The saturation field of the Hubbard model on the chain of edge-sharing hexagons

Spin-½ electrons move on an infinite one-dimensional lattice with sites A, B, C and D in each cell. Each cell's bonds, with the far end's cell offset in brackets, are of two types:
  α (legs): A–B, C–D, B–A(1), D–C(1)
  β (rungs): A–C
Coordination numbers are 3 for A and C, and 2 for B and D.

  H = −Σ_bonds t T_ij + Σ_sites (U/2) q_i²,

with T_ij = Σ_σ (c†_iσ c_jσ + h.c.) and q_i = n_i − 1. Here t = 1 and U = 8. There is n = 1 electron per site. A field adds −ω times the total Sᶻ. What is the least ω = ω_c at which the state with all spins up is a ground state?

Bounds are rounded outwards (lower ones down, upper ones up), and Lanczos's values of Δ up. Percentages come from the printed bounds.

A lower bound on ω_c. The polarized state cannot hop, and is an eigenstate of H with energy 0 per site. If one flipped spin changes H by Δ, a dilute gas of them wins for ω < −Δ. Apply 2 S⁻_A − S⁻_B − 2 S⁻_C + S⁻_D, summed over the cells R with phase exp(ikR) at k = 0. Lanczos's recursion from this state has the diagonal elements 0, 8, 3400/429, ≈7.6538, ≈5.7111 and squared couplings 10.4, 6.6, ≈9.6355, ≈7.6375. Numbers marked ≈ are rounded from exact fractions, which the later steps use. Two vectors give Δ = 4 − √(16 + 10.4) ≤ −1.1380, and further ones −1.2232, −1.2354 and −1.2373.
A larger basis has every configuration, up to translation, that H reaches in a few steps from a flip within one site. With 160 of them, the lowest Δ is about −1.240 at k = 0, −1.227 at π/6, −1.187 at π/3, −1.127 at π/2, −1.055 at 2π/3, −0.989 at 5π/6 and −0.960 at π. At k = 0 the proved bounds are:
steps | configurations | ω_c is at least
1 | 14 | 1.1451
2 | 30 | 1.2287
3 | 48 | 1.2394
4 | 64 | 1.2401
Going on to 192 configurations adds nothing at this precision.
The flip can also fall apart. A hole at k = 0 changes H by at most 1.4385, and a distant down electron at k = 0 by at most 1.4385, which together prove nothing.

An upper bound. Spread the terms of one cell of H − ωSᶻ over equivalent places in a cluster operator h, or in several (I, II, …). The whole is then a positive sum of symmetric copies of these, so if all spins up is lowest in each, it is an exact ground state. The table has the least ω for which this was proved, with each type of term's total shared equally and with the shares optimized. In equal sharing, each of several clusters counts once for every symmetric copy that it has per cell. The equivalent sites are A ~ C and B ~ D. Sites are named by position, so B1 is site B of cell 1.
row | sites | bonds | equal weights | optimized | excess over 1.2401 | seconds
(a) | A0 C0; A0 B0 | 1β; 1α | 3.212 | 2.481 | 100% | <0.1
(b) | A0 B0 C0 | 1α 1β | 3.072 | 1.946 | 57% | <0.1
(c) | A0 B0 C0 D0 | 2α 1β | 1.927 | 1.927 | 55% | <0.1
(d) | B0 A1 B1 C1 | 2α 1β | 2.638 | 1.589 | 28% | 0.1
(e) | A0 B0 C0 D0 A1 | 3α 1β | 2.011 | 1.530 | 23% | 0.3
(f) | A0 B0 A1 B1 C1 | 3α 1β | 2.385 | 1.391 | 12% | 0.3
(g) | A0 B0 C0 D0 A1 C1 | 4α 2β | 1.504 | 1.504 | 21% | 0.5
(h) | A0 B0 A1 B1 C1 A2 | 4α 1β | 2.529 | 1.331 | 7.3% | 0.7
(i) | A0 B0 C0 D0 A1 B1 C1 | 5α 2β | 1.693 | 1.352 | 9.0% | 4
(j) | A0 B0 D0 A1 B1 C1 D1 | 5α 1β | 2.053 | 1.323 | 6.7% | 2

Row (a), with sites numbered from 1 as listed, has bonds β 12 in I and α 12 in II. At ω = 2.49, take
  h on I = −T_12 + 4.01(q_1² + q_2²)/2 − 1.66(Sᶻ_1 + Sᶻ_2)/2.
  h on II = −4 T_12 + 3.99 q_1² + 8 q_2² − 3.32 Sᶻ_1 − 4.98 Sᶻ_2.
All spins up has −0.83 and −4.15. With Sᶻ lower by ½, 1, 3/2, … the lowest levels exceed that by about 1.42, 0.003, 2.25, 1.66 on I; 3.39, 0.01, 7.92, 8.30 on II. So ω_c ≤ 2.49. The table's 2.481 has a separate certificate, not shown, with less rounded coefficients.

Row (b) has bonds α 12, β 13. At ω = 1.95, take
  h = −4 T_12 − T_13 + 8.135 q_1² − 0.135 q_3² + 8 q_2² − 3.383 Sᶻ_1 − 0.517 Sᶻ_3 − 3.9 Sᶻ_2.
All spins up has −3.9. The levels exceed that by about 0.002, 0.005, 0.32, 0.75, 7.19, 7.80. So ω_c ≤ 1.95. The table's 1.946 has a separate certificate.

Row (f) has bonds α 12 23 34, β 35. At ω = 1.4, take
  h = −0.976 T_12 − 2.032 T_23 − 0.992 T_34 − T_35 − 0.089 q_1² + 7.448 q_3² + 0.641 q_5² + 7.056 q_2² + 0.944 q_4² − 0.439 Sᶻ_1 − 1.83 Sᶻ_3 − 0.531 Sᶻ_5 − 2.132 Sᶻ_2 − 0.668 Sᶻ_4.
All spins up has −2.8. The levels exceed that by about 0.003, 0.007, 0.06, 0.20, 0.58, 0.70, 1.82, 2.18, 5.12, 5.60. So ω_c ≤ 1.4. The table's 1.391 has a separate certificate.

Row (h) has bonds α 12 23 34 46, β 35. At ω = 1.34, take
  h = −1.081(T_12 + T_46)/2 − 2.919(T_23 + T_34)/2 − T_35 + 0.025(q_1² + q_6²)/2 + 7.519 q_3² + 0.456 q_5² + 8(q_2² + q_4²)/2 − 0.455(Sᶻ_1 + Sᶻ_6)/2 − 1.699 Sᶻ_3 − 0.526 Sᶻ_5 − 2.68(Sᶻ_2 + Sᶻ_4)/2.
All spins up has −2.68. The levels exceed that by about 0.05, 0.006, 0.07, 0.08, 0.20, 0.23, 0.97, 1.10, 2.27, 2.46, 5.15, 5.36. So ω_c ≤ 1.34. The table's 1.331 has a separate certificate.

Row (j) is best, and equal weights reach only 1.504. Result: 1.2401 ≤ ω_c ≤ 1.323. So no larger complex can lie more than 0.0829 per flip below the best of the trial states. The upper bound comes from row (j), by a separate certificate that is not shown.